Cutting planes from counting electrons and coupling spins: one C–H σ bond and two C–O σ bonds of the cation C[OH+]C

The cation C₂H₇O⁺ (SMILES C[OH+]C, with its heavy atoms numbered from the left). Bond lengths in Å: C1–O, O–C3 1.45; C1–H5 1.09. We keep 6 electrons in 6 localized RHF/cc-pVDZ orbitals, and freeze the other 20. Filled in the mean field: 1 = σ(C1–O), 2 = σ(O–C3), 3 = σ(C1–H5). Empty: 4 = σ*(C1–O), 5 = σ*(O–C3), 6 = σ*(C1–H5).

H = Σ h_pq E_pq + ½ Σ (pq|rs)(E_pq E_rs − δ_qr E_ps), where E_pq = a_p†a_q + b_p†b_q, and a and b annihilate up and down electrons. Our bounds are for this finite model, defined by these rounded integrals, with h_pq = h_qp, (pq|rs) = (qp|rs) = (rs|pq) and all others zero. Repulsion integrals under 10 were replaced by their mean field. All energies are in millihartree.
h11 = −3949, h22 = −3718, h33 = −2919, h44 = −2713, h55 = −2283, h66 = −2001, h12 = −286, h13 = −111, h14 = 247, h15 = −34, h16 = 3, h23 = −21, h24 = 67, h25 = −444, h26 = 13, h34 = −133, h36 = −230, h45 = 53, h46 = −105, h56 = −18
(11|11) = 840, (11|22) = 580, (11|33) = 379, (11|44) = 657, (11|55) = 453, (11|66) = 377, (22|22) = 840, (22|33) = 264, (22|44) = 453, (22|55) = 657, (22|66) = 260, (33|33) = 713, (33|44) = 462, (33|55) = 232, (33|66) = 640, (44|44) = 646, (44|55) = 363, (44|66) = 456, (55|55) = 646, (55|66) = 228, (66|66) = 630
(12|12) = 36, (14|14) = 162, (15|15) = 19, (16|16) = 10, (24|24) = 19, (25|25) = 162, (34|34) = 30, (36|36) = 153, (45|45) = 11, (46|46) = 27
(11|12) = 37, (11|13) = 18, (11|14) = −121, (11|16) = −12, (11|24) = −24, (11|25) = 149, (11|34) = 40, (11|36) = 82, (11|46) = 26, (22|12) = 37, (22|14) = −149, (22|15) = 24, (22|16) = −14, (22|25) = 121, (22|26) = −13, (22|34) = 27, (22|36) = 33, (22|46) = 22, (33|12) = 10, (33|14) = 82, (33|16) = 24, (33|24) = −16, (33|25) = 23, (44|12) = 15, (44|13) = 13, (44|24) = −21, (44|25) = 104, (44|34) = 19, (44|36) = 113, (55|12) = 15, (55|14) = −104, (55|15) = 21, (55|34) = 20, (55|36) = 23, (55|46) = 16, (66|14) = 80, (66|16) = 19, (66|24) = −16, (66|25) = 26, (66|36) = −12
(12|14) = −14, (12|15) = 21, (12|24) = −21, (12|25) = 14, (12|45) = −15, (13|34) = 15, (13|36) = 11, (13|46) = 12, (14|16) = 13, (14|25) = −66, (14|36) = 33, (14|46) = −10, (15|24) = −13, (15|45) = −12, (16|34) = 11, (16|46) = 13, (24|45) = 12, (25|36) = 11, (34|46) = 24

How far can a lower bound on the energy E of the lowest singlet be raised by linear inequalities that can be derived by hand, with no new matrix conditions? The variational 2-RDM (two-electron reduced density matrix) lower bound, or bootstrap, is a semidefinite program. Its unknowns are the one- and two-body moments (expectation values), and it minimizes ⟨H⟩ under conditions that the true state meets. The moments that it finds, the minimizer, need not be those of any state. They can be taken real, and averaged over spin rotations. We start with the sum rules ⟨N⟩ = 6, ⟨E_pq N⟩ = 6⟨E_pq⟩ and ⟨S²⟩ = 0, and with ⟨O†O⟩ ≥ 0 for every O that removes two electrons (the P condition), adds two (Q) or moves one (G). At each step we try several further conditions, and keep the cheapest that gains at least two thirds as much as the best.

For orbital 1, say, n1 = E11, m1 = 2 − n1, S1 is its spin, and z1, s1 and d1 project on zero, single and double occupation. A configuration lists the number of electrons in each orbital. The upper bound comes from a trial state, here the lowest singlet eigenvector, at −14006.266. Its main configurations, with their weights rounded down, are 222000 97.6%, 220002 0.76%, 022200 0.58%, 202020 0.58%, 112110 0.23%, 121101 0.07%. Numbers are computed in floating point unless they are called proved. Proved bounds are rounded outwards. Unproved energies and gains can be off by 1 in their last digit, as we round them so that they add up. Working uses the printed numbers, an expectation value given without working uses the unrounded moments, and a 0 may be a small number rounded.

Step 1. P, Q and G give −14009.009, which leaves a gap of 2.743. We show a few of the moments, rounded, in units of 10⁻⁴. We mostly pick ones that differ a lot from the trial state's, or that a test below depends on.
moment | meaning | trial state | minimizer
z3 | σ(C1–H5) empty | 80 | 88
m2m3 | holes in σ(O–C3) times holes in σ(C1–H5) | 4 | 112
m3n4 | holes in σ(C1–H5) times electrons in σ*(C1–O) | 20 | 103
m3n5 | holes in σ(C1–H5) times electrons in σ*(O–C3) | 4 | 123
m3n6 | holes in σ(C1–H5) times electrons in σ*(C1–H5) | 318 | 341
S3·S4 | spin correlation of σ(C1–H5) and σ*(C1–O) | 2 | 6
E41² | a pair from σ(C1–O) to σ*(C1–O) | −1540 | −1623
Against the trial state, the minimizer changes the terms of H that move no electrons by +3.23. Among the others, it saves most on moving a pair from σ(C1–O) to σ*(C1–O) (−1.35), then two electrons from σ(C1–O) and σ(O–C3) to σ*(C1–O) and σ*(O–C3) (−0.99), then a pair from σ(O–C3) to σ*(O–C3) (−0.83).
With K = n4 + n5 + n6 electrons excited, ⟨K(K − 1)⟩/⟨K⟩ would be 1 for double excitations alone. It is 1.02 in the trial state and 1.86 in the minimizer, whose excitations come in larger bunches.

To find the numbered tests, we scan thousands of simple inequalities at the minimizer, and pick a few that it breaks, favouring short ones with a large estimated gain. For contrast, we sometimes add one that it meets.

(1) The spin of σ*(C1–O) can couple to σ(C1–H5) only while that holds one electron, and S3·S4 is −¾ in a singlet and ¼ in a triplet. So S3·S4 ≤ ¼ s3.
⟨¼ s3 − S3·S4⟩ = ¼(5) − 6 = −4.75, which is impossible. The trial state gives 0.6.

(2) Let T = S3 + S5 + S6, the spin of σ(C1–H5), σ*(O–C3) and σ*(C1–H5), and X = s5 − s3 − s6. If just 5 is singly occupied, X = 1 and a spin is left over, so T² ≥ ¾. Otherwise X ≤ 0. So T² ≥ ¾X.
⟨T² − ¾X⟩ = ⟨(3/2) s3 + (3/2) s6 + 2 S3·S5 + 2 S3·S6 + 2 S5·S6⟩ = (3/2)(5) + (3/2)(10) + 2(0) + 2(−4) + 2(−5) = 4.5, so it holds. The trial state gives 19.7.

(3) An odd number of electrons in σ(C1–H5), σ*(C1–O) and σ*(C1–H5) leaves a net spin. With Y = m3 − n4 − n6 + 1 and T = S3 − S4 + S6, Y + 2Tz is odd, so its square is at least 1, and averaging over rotations gives 3Y² + 4T² ≥ 3.
⟨Y²⟩ = ⟨1 + 3 m3 − n4 − n6 + 2 z3 + 2 d4 + 2 d6 − 2 m3n4 − 2 m3n6 + 2 n4n6⟩ = 10000 + 3(181) − 180 − 174 + 2(88) + 2(76) + 2(82) − 2(103) − 2(341) + 2(52) = 9897
⟨T²⟩ = ⟨¾ s3 + ¾ s4 + ¾ s6 − 2 S3·S4 + 2 S3·S6 − 2 S4·S6⟩ = ¾(5) + ¾(27) + ¾(10) − 2(6) + 2(−4) − 2(−5) = 21.5
⟨3Y² + 4T² − 3⟩ = 3(9897) + 4(21.5) − 30000 = −223, which is impossible. The trial state gives 44. Mixing in 223/267 ≈ 84% of the trial state would repair it, so alone it can close at most that much of the gap.

(4) W = 3 S3·S6 + 2 S1·S3 vanishes unless σ(C1–H5) has an unpaired electron. If only orbital 6 has one too, W ≥ −9/4, and if only 1 has, W ≥ −3/2. If both have, W is 5/4 in the quartet and −5/4 ± ½√7 in the doublets. So, rounding down, W ≥ −(21/8) s3.
⟨(21/8) s3 + 3 S3·S6 + 2 S1·S3⟩ = (21/8)(5) + 3(−4) + 2(−7) ≈ −12.9, which is impossible. The trial state gives 2.7. So alone it can close at most 12.9/15.6 ≈ 83% of the gap.

A condition's cost is its number of Lagrange multipliers: one for an equation or inequality, and r(r + 1)/2 for each spin block with r rows, which makes 2034 for P, Q and G. Its gain is the rise in the bound when we add it and solve again.
condition | cost | gain
(1) alone | 1 | 0.057
(3) alone | 1 | 0.275
(4) alone | 1 | 0.073
(1) for every choice of orbitals | 30 | 0.059
(2) for every choice of orbitals | 60 | 0.000
(3) for every choice of orbitals | 60 | 0.337
(4) for every choice of orbitals | 120 | 0.088
We keep (3) alone, and the gap falls to 2.468.

Step 2.
moment | meaning | trial state | minimizer
d6 | σ*(C1–H5) doubly occupied | 78 | 81
m1n5 | holes in σ(C1–O) times electrons in σ*(O–C3) | 30 | 65
m3n5 | holes in σ(C1–H5) times electrons in σ*(O–C3) | 4 | 116
S1·S6 | spin correlation of σ(C1–O) and σ*(C1–H5) | 2 | 9
E51E42 | electrons from σ(C1–O) to σ*(O–C3) and from σ(O–C3) to σ*(C1–O) | −199 | −113
⟨K(K − 1)⟩/⟨K⟩ is 1.86, against 1.02 in the trial state.

(5) The spin of σ*(C1–H5) can't pair fully with σ(C1–H5) and σ*(C1–O) at once. They have spin j ≤ 1, and its product with a spin ½ is at least −(j + 1)/2. So S6·(S3 + S4) ≥ −s6.
⟨s6 + S3·S6 + S4·S6⟩ = 12 + (−4) + (−12) = −4, which is impossible. The trial state gives 0.6.

(6) W = S4·S6 − 2 S1·S6 vanishes unless σ*(C1–H5) has an unpaired electron. If only orbital 4 has one too, W ≥ −¾, and if only 1 has, W ≥ −½. If both have, W is −¼ in the quartet and ¼ ± ½√7 in the doublets. So, rounding down, W ≥ −(9/8) s6.
⟨(9/8) s6 + S4·S6 − 2 S1·S6⟩ = (9/8)(12) + (−12) − 2(9) = −16.5, which is impossible. The trial state gives 2.9. So alone it can close at most 16.5/19.4 ≈ 85% of the gap.

(7) An odd number of electrons in σ(C1–O), σ(O–C3) and σ*(O–C3) leaves a net spin. With Y = m1 + m2 − n5 − 1 and T = S1 + S2 + S5, Y + 2Tz is odd, so 3Y² + 4T² ≥ 3.
⟨Y²⟩ = ⟨1 − m1 − m2 + 3 n5 + 2 z1 + 2 z2 + 2 d5 + 2 m1m2 − 2 m1n5 − 2 m2n5⟩ = 10000 − 172 − 158 + 3(159) + 2(69) + 2(65) + 2(66) + 2(51) − 2(65) − 2(287) = 9945
⟨T²⟩ = ⟨¾ s1 + ¾ s2 + ¾ s5 + 2 S1·S2 + 2 S1·S5 + 2 S2·S5⟩ = ¾(34) + ¾(29) + ¾(28) + 2(−10) + 2(4) + 2(−19) = 18.25
⟨3Y² + 4T² − 3⟩ = 3(9945) + 4(18.25) − 30000 = −92, which is impossible. The trial state gives 0.4.

condition | cost | gain
(5) alone | 1 | 0.014
(6) alone | 1 | 0.025
(7) alone | 1 | 0.097
(4) alone | 1 | 0.023
(5), (6) and (7) | 3 | 0.098
(7) for every choice of orbitals | 20 | 0.101
(5) for every choice of orbitals | 60 | 0.027
(6) for every choice of orbitals | 120 | 0.028
(4) for every choice of orbitals | 120 | 0.029
We keep (7) alone, and the gap falls to 2.371.

Step 3.
moment | meaning | trial state | minimizer
z3 | σ(C1–H5) empty | 80 | 87
m2m3 | holes in σ(O–C3) times holes in σ(C1–H5) | 4 | 119
m3n5 | holes in σ(C1–H5) times electrons in σ*(O–C3) | 4 | 119
S1·S3 | spin correlation of σ(C1–O) and σ(C1–H5) | −4 | −7
E51E42 | electrons from σ(C1–O) to σ*(O–C3) and from σ(O–C3) to σ*(C1–O) | −199 | −129
⟨K(K − 1)⟩/⟨K⟩ is 1.88, against 1.02 in the trial state.

(8) The spin of σ(C1–H5) can't pair fully with σ(C1–O), σ(O–C3), σ*(O–C3) and σ*(C1–H5) at once. They have spin j ≤ 2. So S3·(S1 + S2 + S5 + S6) ≥ −(3/2) s3.
⟨(3/2) s3 + S1·S3 + S2·S3 + S3·S5 + S3·S6⟩ = (3/2)(5) + (−7) + 1 + 0 + (−4) = −2.5, which is impossible. The trial state gives 5.4. So alone it can close at most 2.5/7.9 ≈ 32% of the gap.

(9) W = 3 S1·S3 + 2 S3·S6 vanishes unless σ(C1–H5) has an unpaired electron. If only orbital 1 has one too, W ≥ −9/4, and if only 6 has, W ≥ −3/2. If both have, W is 5/4 in the quartet and −5/4 ± ½√7 in the doublets. So, rounding down, W ≥ −(21/8) s3.
⟨(21/8) s3 + 3 S1·S3 + 2 S3·S6⟩ = (21/8)(5) + 3(−7) + 2(−4) ≈ −15.9, which is impossible. The trial state gives 3.1. So alone it can close at most 15.9/19 ≈ 84% of the gap.

A triangle inequality says that the probabilities of an occupation pattern on three spin orbitals and of its opposite have a nonnegative sum.
condition | cost | gain
(8) alone | 1 | 0.009
(9) alone | 1 | 0.040
(9) for every choice of orbitals | 120 | 0.048
(4) for every choice of orbitals | 120 | 0.048
(6) for every choice of orbitals | 120 | 0.044
all triangle inequalities | 440 | 0.021
We keep (9) alone, and the gap falls to 2.331.

One more scan finds no promising inequality that differs much from the earlier tests, so we stop.

Erdahl's T1 condition is ⟨O†O + OO†⟩ ≥ 0 for any sum O of products of three annihilators. The three-body terms cancel. T2 is like T1, but for products of a creator followed by two annihilators. T2′ extends T2 by letting each of its two squares add its own single annihilators, on any of the same orbitals, to O.
These three additions cost 3, and close 15% of the gap. Leaving out each addition in turn would lose 0.041, 0.116 and 0.040. For comparison, P, Q and G would leave 0.435 with all of T1 at a cost of 2695, or 0.029 with all of T2′ at a cost of 30201. On top of all of T2′, our inequalities would add next to nothing.

For the conditions that we kept, the Lagrange multipliers write H as a constant plus terms with nonnegative expectation values (a sum-of-squares certificate, too long to print). Rounding them and the trial state, checking in exact arithmetic and rounding the result outwards proves −14008.598 ≤ E ≤ −14006.266.
Evaluating the certificate in the trial state shows where the remaining gap is, rounded so as to add up: 0.260 in P, 0.295 in Q, 1.712 in G, 0.049 in (3), 0.001 in (7) and 0.014 in (9).